Onsager's lower bound for W⁵⁴⁺

W⁵⁴⁺ (calcium-like tungsten) has 20 electrons and a fixed nucleus, with H = Σᵢ(−½∇ᵢ² − 74/rᵢ) + W (continuum, nonrelativistic, atomic units), where W sums 1/rᵢⱼ over 190 pairs. Bound its lowest energy E by replacing W with a one-electron potential.

Bounds are rounded outwards (lower ones down, upper ones up). Gaps and percentages come from the printed numbers.

The Hartree–Fock determinant [Ar] 3d² ³F gives E ≤ −12494. Its repulsion, 1423, is a spherical Hartree energy of 1596 less X = 173 for exchange and self-interaction. Dropping W leaves hydrogenic shells with 2, 8 and 10 electrons, so E ≥ −74²(2/2 + 8/8 + 10/18) ≥ −13995.

Smear each electron into a unit cloud ∝ exp(−|x − xᵢ|²/s²). By Newton's theorem two clouds repel by at most 1/rᵢⱼ, and the 20 clouds minus any screening charge σ have positive Coulomb energy, a square that we drop. If σ is a sum of Gaussians with charges q and radii a,

W ≥ Σᵢu(rᵢ) − D,  u(r) = Σq erf(r/√(a² + s²))/r − 1/(√(2π)s),  D = ΣΣqq′/√(π(a² + a′²)).

The electrons are now independent, so E is at least the sum of the 20 lowest levels of −½∇² − 74/r + u, less D. One Gaussian, with q = 18.1, a = 0.095 and s = 0.037, makes u = 18.1 erf(r/√0.010394)/r − 1/(0.037√(2π)) and D = 18.1²/(0.095√(2π)) ≤ 1375.77. Sturm counts bound the levels from below, per electron: 1s² −2551.86, 2s² −532.64, 2p⁶ −523.46, 3s² −215.17, 3p⁶ −209.37, 3d² −195.97, so E ≥ −11388.26 − 1375.77 ≥ −12765.

Mean radii run from 0.020 to 0.21, so let each electron take, at each r, the allowed s that makes u largest. Each row refits the parameters (the first four rows start from the later ones), and its gap is measured from −12494.

Gaussians in σ | total charge | allowed widths | E ≥ | gap | gap/X | seconds
1 | 18.1 | 0.037 | −12765 | 271 | 1.57 | 0.4
3 | 20 | 0.034 | −12733 | 239 | 1.38 | 0.3
3 | 19.98 | 0.024, 0.063 | −12677 | 183 | 1.06 | 0.5
3 | 20.1 | 0.018, 0.033, 0.071 | −12663 | 169 | 0.977 | 0.5
1 | 17.2 | all | −12709 | 215 | 1.24 | 0.3
2 | 19.7 | all | −12654 | 160 | 0.925 | 0.4
3 | 19.9 | all | −12650 | 156 | 0.902 | 1

Of the first row's gap, more Gaussians alone remove 12%, free widths alone 21%, and both 42%.

With the single width 0.034, (q, a) = (1.4, 0.037), (6.3, 0.06), (12.3, 0.16) gives D ≤ 1433.46 and, per electron, the lower bounds 1s² −2536.59, 2s² −530.89, 2p⁶ −519.58, 3s² −211.44, 3p⁶ −205.84, 3d² −194.41, so E ≥ −11299.18 − 1433.46 ≥ −12733.

The last row's (q, a) = (1.9, 0.021), (6.6, 0.06), (11.4, 0.17) gives D ≤ 1499.41 (the unrounded sum of self-energies near 68.6, 290, 305 and cross terms near 223, 143, 471). At a few radii, with one term for each Gaussian and the smeared electron's self-energy last, adding the terms as rounded:

r | best s | u(r) | screened charge 74 − ru
0.01 | 0.014 | 81 + 120 + 75 − 28 = 248 | 71.5
0.02 | 0.016 | 68 + 116 + 75 − 25 = 234 | 69.3
0.05 | 0.026 | 36.7 + 95.1 + 72.7 − 15.3 = 189.2 | 64.5
0.1 | 0.043 | 18.9 + 62.3 + 66.1 − 9.3 = 138.0 | 60.2
0.2 | 0.080 | 9.5 + 32.8 + 49.5 − 5.0 = 86.8 | 56.6
0.5 | 0.23 | 3.79 + 13.16 + 22.49 − 1.73 = 37.71 | 55.1

Its lowest levels, beside those of the bare nucleus:

subshell | electrons | −74²/2n² | level ≥ | running sum
1s | 2 | −2738 | −2505.53 | −5011.06
2s | 2 | −685 | −526.84 | −6064.74
2p | 6 | −685 | −513.56 | −9146.10
3s | 2 | −304 | −206.71 | −9559.52
3p | 6 | −304 | −201.16 | −10766.48
3d | 2 | −304 | −191.71 | −11149.90

So E ≥ −11149.90 − 1499.41 ≥ −12650, and the gap of 156 is 1.2% of the upper bound's size and 11% of the repulsion. Deleting each Gaussian in turn, without refitting, costs 62, 295 and 305.

Evaluating each step in the determinant splits the gap (uncertified):

source | first row | last row
smearing | 134.4 | 70.6
square: clouds about their spherical mean | 103.3 | 83.6
square: that mean minus σ | 29.0 | 0.2
the rest: orbital relaxation, mesh and rounding | 4.3 | 1.6

The hole energy, u minus the potential of σ, stands in for exchange. Per electron:

orbital | ⟨r⟩ | s there | exchange | hole energy | ratio
1s | 0.020 | 0.016 | −25.9 | −39.0 | 1.5
2s | 0.086 | 0.038 | −9.83 | −17.3 | 1.8
2p | 0.072 | 0.033 | −9.81 | −19.6 | 2.0
3s | 0.21 | 0.084 | −4.47 | −8.40 | 1.9
3p | 0.19 | 0.076 | −4.12 | −8.97 | 2.2
3d | 0.17 | 0.069 | −4.57 | −9.53 | 2.1

Summed over the determinant's electrons, hole energies overshoot exchange by 26, 74 and 47 in shells n = 1, 2 and 3. The gap is 83% of the 3d orbital's binding energy, 189.